Temple and Schur bounds for Mn₄ as a triangle with a dangling site

Sites 1, 2, 3 are Mn³⁺ (s = 2); site 4 is Mn⁴⁺ (s = 3/2). H = Σ J Sᵢ·Sⱼ over 4 bonds (model values, cm⁻¹):
J = 16 on 1–2
J = 14 on 1–3
J = −10 on 3–4
J = 8 on 2–3
Bound E(S), the lowest energy of total spin S, and find the ground state's spin.

Bounds are rounded outwards (lower ones down, upper ones up), and the squared elements w and the terms of Schur's sum are rounded up. Errors and differences come from the printed numbers.

With S(…) summing spins, H is H₀ = 8 S₂·S₃ + 14 S₁·S(2,3) plus V = 2 S₁·S₂ − 10 S₃·S₄. If S(2,3) and S(1,2,3) have spins a and b, H₀ has Kambe's levels ε = −3 a(a+1) + 7 b(b+1) − 90. Piece by piece,
  2 S₁·S₂ ≥ −2×2×(2 + 1) = −12
  −10 S₃·S₄ ≥ −10×2×(3/2) = −30
So V ≥ −12 − 30 = −42.

By Weyl, a sector's nth level is at least its nth ε − 42; ρ is this bound for n = 2. Its first Kambe state has ⟨H⟩ = η ≥ E, where each bond of V adds J × projection factors × the dot product of the groups it joins. V's squared elements w to other states follow from 6j symbols, and only nonzero ones are listed. Temple gives E ≥ η − Σw/(ρ − η) if η < ρ. The Schur complement gives E ≥ L if L < ρ and Σ w/(ε − 42 − L) ≤ η − L.

S = 7/2, 14 multiplets: (a, b) = (4, 2) at ε = −108, (3, 2) at −84, (2, 2) at −66, (4, 3) at −66, …
  η = −108 + 2×(1/2)×(−10) − 10×(5/6)×3 = −143, and ρ = −126.
  To (3, 2) at −84: w = (2×2 + 10)²×9/28 = 63
  To (4, 3) at −66: w = 10²×75/56 < 134
  To (3, 3) at −42: w = 10²×9/392 < 2.296
  Temple: E ≥ −143 − 199.296/17 ≥ −154.73, worse than Weyl's −150.
  Schur: L = −149.04 works, as 63/23.04 + 134/41.04 + 2.296/65.04 ≤ 2.735 + 3.266 + 0.036 = 6.037 ≤ 6.04.

S = 5/2, 15 multiplets: (a, b) = (3, 1) at ε = −112, (4, 2) at −108, (2, 1) at −94, (3, 2) at −84, …
  η = −112 + 2×(1/2)×(−8) − 10×(3/2) = −135, and ρ = −150.
  To (4, 2) at −108: w = 10²×81/40 = 202.5
  To (2, 1) at −94: w = (4×2 + 3×10)²×1/10 = 144.4
  To (3, 2) at −84: w = 10²×63/40 = 157.5
  To (2, 2) at −66: w = 10²×9/50 = 18
  Temple fails, as η ≥ ρ.
  Schur: L = −162.06 works, as 202.5/12.06 + 144.4/26.06 + 157.5/36.06 + 18/54.06 ≤ 16.792 + 5.542 + 4.368 + 0.333 = 27.035 ≤ 27.06. Weyl's −154 is better.

S = 3/2, 13 multiplets: (a, b) = (3, 1) at ε = −112, (2, 0) at −108, (4, 2) at −108, (2, 1) at −94, …
  η = −112 + 2×(1/2)×(−8) − 10×(−1) = −110, and ρ = −150.
  To (2, 0) at −108: w = 10²×3 = 300
  To (4, 2) at −108: w = 10²×54/35 < 154.3
  To (2, 1) at −94: w = (2×2 − 10)²×2/5 = 14.4
  To (3, 2) at −84: w = 10²×6/5 = 120
  To (2, 2) at −66: w = 10²×24/175 < 13.72
  Temple fails, as η ≥ ρ.
  Schur: L = −159.97 works, as 300/9.97 + 154.3/9.97 + 14.4/23.97 + 120/33.97 + 13.72/51.97 ≤ 30.091 + 15.477 + 0.601 + 3.533 + 0.264 = 49.966 ≤ 49.97. Weyl's −154 is better.

S = 1/2, 8 multiplets: (a, b) = (3, 1) at ε = −112, (4, 2) at −108, (2, 1) at −94, (3, 2) at −84, …
  η = −112 + 2×(1/2)×(−8) − 10×(−5/2) = −95, and ρ = −150.
  To (4, 2) at −108: w = 10²×27/56 < 48.22
  To (2, 1) at −94: w = (4×2 − 5×10)²×1/10 = 176.4
  To (3, 2) at −84: w = 10²×3/8 = 37.5
  To (2, 2) at −66: w = 10²×3/70 < 4.286
  Temple fails, as η ≥ ρ.
  Schur: L = −151.13 works, as 48.22/1.13 + 176.4/15.13 + 37.5/25.13 + 4.286/43.13 ≤ 42.673 + 11.659 + 1.493 + 0.1 = 55.925 ≤ 56.13.

Diagonalization certifies −145.9365 ≤ E(7/2) ≤ −145.9364. Errors from that upper end, relative to η − E ≈ −143 + 145.9364 = 2.9364, with Schur and Ritz keeping the lowest Kambe states exactly:
  Weyl: ≥ −150 (138%)
  Temple: ≥ −154.73 (299%)
  1 state: ≥ −149.04 (106%), ≤ −143 (100%)
  2 states: ≥ −147.09 (39%), ≤ −144.59 (46%)
  4 states: ≥ −146.035 (3.4%), ≤ −145.80 (4.6%)
  5 states: ≥ −146.031 (3.2%), ≤ −145.80 (4.6%)
  9 states: ≥ −145.9418 (0.18%), ≤ −145.9276 (0.30%)
  13 states: ≥ −145.9365 (<0.01%), ≤ −145.9364 (<0.01%)
Second-order perturbation theory, −143 − 63/24 − 134/42 − 2.296/66 ≈ −148.85, is too low by 99.2% of η − E.

For other spins Weyl gives E(9/2) ≥ −108 from (4, 3), E(11/2) ≥ −52 from (4, 4), E(13/2) ≥ 18 from (4, 5), and no less for the rest. That leaves S = 1/2, 3/2, 5/2 and 7/2 open. With every sector diagonalized, E(5/2) ≤ −146.917 and any other spin has E ≥ −145.9365, so 5/2 is lowest, by at least 0.9805 cm⁻¹.